Weighted cluster bounds for the spinless t–V model on the comb at n = 1/2

Spinless fermions move on an infinite one-dimensional lattice with sites A and B in each cell. Each cell's bonds, with the far end's cell offset in brackets, are of two types:
  α (backbone): A–A(1)
  β (teeth): A–B
Coordination numbers are 3 for A, and 1 for B.

  H = Σ_bonds [−t T_ij + V q_i q_j],

with T_ij = c†_i c_j + h.c. and q_i = n_i − ½. Here t = 1 and V = −1. There are n = 1/2 fermions per site, or 1 per cell, and e is the ground-state energy per site. How well do clusters of 2 to 14 sites bound e from below?

Bounds are rounded outwards (lower ones down, upper ones up). Unless stated otherwise, gaps and percentages come from the printed numbers.

Single bonds. First write H as a sum of two-site operators h.
  α, 1 per cell (1 = A, 2 = A): h = −T_12 − q_1 q_2. With N = 0 to 2 fermions the lowest levels are −0.25, −0.75 and −0.25.
  β, 1 per cell (1 = A, 2 = B): the same h as α.
The minima add, so e ≥ [−0.75 − 0.75]/2 = −0.7500.

Upper bounds come from trial states. Uncorrelated sites, filled at random, have energy 0. A Hartree–Fock state with about equal densities on equivalent sites gives e ≤ −0.50595. A matrix-product state of bond dimension 16 gives e ≤ −0.51414. A gap is the distance from a lower bound to −0.51414, relative to the energy 0.51414 gained over the uncorrelated sites.

Anderson's clusters. Averaging a ground state over the lattice's symmetries keeps its energy and gives equivalent terms equal means. So if a cluster operator h has the same total coefficient, for each type of term, as one cell of H, then 2e = ⟨h⟩, which is at least the lowest level λ of h over all sectors of particle number. Particle–hole symmetry makes a chemical potential unnecessary. A cluster's means refer to the lowest state of h, or to a mixture if there are several. The table gives the lower bound on e when each total is shared equally, and when the shares are optimized. Sites are named by position, so B1 is site B of cell 1.
row | sites | shape | bonds | largest sector | equal weights | optimized | gap | seconds
(a) | A0 B0 A1 | path | 1α 1β | 3 | −0.59308 | −0.59308 | 15% | <0.1
(b) | A0 B0 A1 B1 | path | 1α 2β | 6 | −0.59308 | −0.59308 | 15% | <0.1
(c) | A0 A1 B1 A2 | star | 2α 1β | 6 | −0.53013 | −0.53013 | 3.1% | <0.1
(d) | A0 B0 A1 B1 A2 | tree | 2α 2β | 10 | −0.54823 | −0.52256 | 1.6% | <0.1
(e) | A0 B0 A1 B1 A2 B2 | tree | 2α 3β | 20 | −0.55122 | −0.52196 | 1.5% | <0.1
(f) | A0 A1 B1 A2 B2 A3 | tree | 3α 2β | 20 | −0.52878 | −0.52055 | 1.2% | <0.1
(g) | A0 B0 A1 B1 A2 B2 A3 | tree | 3α 3β | 35 | −0.53771 | −0.52028 | 1.2% | <0.1
(h) | A0 B0 A1 B1 A2 B2 A3 B3 | tree | 3α 4β | 70 | −0.53998 | −0.52022 | 1.2% | <0.1
(i) | A0 A1 B1 A2 B2 A3 B3 A4 | tree | 4α 3β | 70 | −0.52583 | −0.51745 | 0.64% | <0.1
(j) | A0 B0 A1 B1 A2 B2 A3 B3 A4 | tree | 4α 4β | 126 | −0.53167 | −0.51735 | 0.62% | 0.2
(k) | A0 B0 A1 B1 A2 B2 A3 B3 A4 B4 | tree | 4α 5β | 252 | −0.53365 | −0.51730 | 0.61% | 0.3
(l) | A0 A1 B1 A2 B2 A3 B3 A4 B4 A5 | tree | 5α 4β | 252 | −0.52411 | −0.51695 | 0.55% | 0.2
(m) | A0 B0 A1 B1 A2 B2 A3 B3 A4 B4 A5 B5 | tree | 5α 6β | 924 | −0.52989 | −0.51691 | 0.54% | 0.6
(n) | A0 A1 B1 A2 B2 A3 B3 A4 B4 A5 B5 A6 | tree | 6α 5β | 924 | −0.52274 | −0.51610 | 0.38% | 0.6
(o) | A0 B0 A1 B1 A2 B2 A3 B3 A4 B4 A5 B5 A6 B6 | tree | 6α 7β | 3432 | −0.52733 | −0.51604 | 0.37% | 3
(p) | A0 A1 B1 A2 B2 A3 B3 A4 B4 A5 B5 A6 B6 A7 | tree | 7α 6β | 3432 | −0.52169 | −0.51583 | 0.33% | 3
With equal weights (d), (e), (g), (h), (j), (k), (m) and (o) each lose to some smaller cluster. Optimized, (f) with 6 sites beats every equal-weight row.

Number the sites as listed, from 1. Row (d) has bonds α 13 35, β 12 34. Its optimized weights round to
  h = −0.506 T_13 − 0.494 T_35 − 0.203 T_12 − 0.797 T_34 − 0.5 q_1 q_3 − 0.5 q_3 q_5 − 0.417 q_1 q_2 − 0.583 q_3 q_4.
With 0, 1, 2, … fermions the lowest levels are about −0.50, −1.045, −1.045, −1.045, −1.045, −0.50. The proved minimum gives e ≥ −1.04517/2 ≥ −0.52259. A separate certificate, not shown, has less rounded coefficients, and its own minimum over all particle numbers gives −0.52256.

Row (e) has bonds α 13 35, β 12 34 56. Its optimized weights round to
  h = −(T_13 + T_35)/2 − 0.251(T_12 + T_56)/2 − 0.749 T_34 − (q_1 q_3 + q_3 q_5)/2 − 0.536(q_1 q_2 + q_5 q_6)/2 − 0.464 q_3 q_4.
The levels are about −0.50, −1.044, −1.041, −1.044, −1.041, −1.044, −0.50. The proved minimum gives e ≥ −1.04392/2 = −0.52196.

Row (f) has bonds α 12 24 46, β 23 45. Its optimized weights round to
  h = −0.53(T_12 + T_46)/2 − 0.47 T_24 − (T_23 + T_45)/2 − 0.64(q_1 q_2 + q_4 q_6)/2 − 0.36 q_2 q_4 − (q_2 q_3 + q_4 q_5)/2.
The levels are about −0.50, −0.89, −1.041, −1.041, −1.041, −0.89, −0.50. The proved minimum gives e ≥ −1.04110/2 = −0.52055.

Row (i) has bonds α 12 24 46 68, β 23 45 67. In its certificate, h is the sum over rows of the coefficient times the average of the operators.
operators | equal share | mean at equal shares (uncertified) | optimized coefficient, rounded
T_ij on α bonds, total −1:
  T_12, T_68 | 1/2 | 0.58 | −0.45
  T_24, T_46 | 1/2 | 0.37 | −0.55
T_ij on β bonds, total −1:
  T_23, T_67 | 2/3 | 0.70 | −0.79
  T_45 | 1/3 | 0.84 | −0.21
q_i q_j on α bonds, total −1:
  q_1 q_2, q_6 q_8 | 1/2 | −0.06 | −0.43
  q_2 q_4, q_4 q_6 | 1/2 | −0.02 | −0.57
q_i q_j on β bonds, total −1:
  q_2 q_3, q_6 q_7 | 2/3 | −0.11 | −0.54
  q_4 q_5 | 1/3 | −0.17 | −0.46
The levels are about −0.50, −0.80, −1.035, −1.035, −1.035, −1.035, −1.035, −0.80, −0.50. The proved minimum gives e ≥ −1.03525/2 ≥ −0.51763. A separate certificate with less rounded coefficients gives −0.51745. Equal weights let ⟨T_12⟩ exceed ⟨T_24⟩ by 0.21, and the optimum brings both to about 0.45.

Reweighting (i) gains 0.00838, or 72% of its gap at equal weights. By the unrounded bounds of separate runs, reweighting only T_ij gives 98% of that gain and only q_i q_j gives 91%.

The gap 0.00331 of (i) splits among the terms of H by the difference of their uncertified means:
term | coefficient per site | mean in the bound | in the best trial state | part of the gap
T_ij on α bonds | −0.5 | 0.44796 | 0.43328 | 0.0073
T_ij on β bonds | −0.5 | 0.74554 | 0.75797 | −0.0062
q_i q_j on α bonds | −0.5 | −0.02906 | −0.02699 | −0.0010
q_i q_j on β bonds | −0.5 | −0.12956 | −0.13596 | 0.0032

Result: −0.51583 ≤ e ≤ −0.51414, a gap of 0.33%. The lower bound comes from row (p), by a separate certificate that is not shown. The best mean-field energy found, −0.50595, is too high by 0.00819 to 0.00988.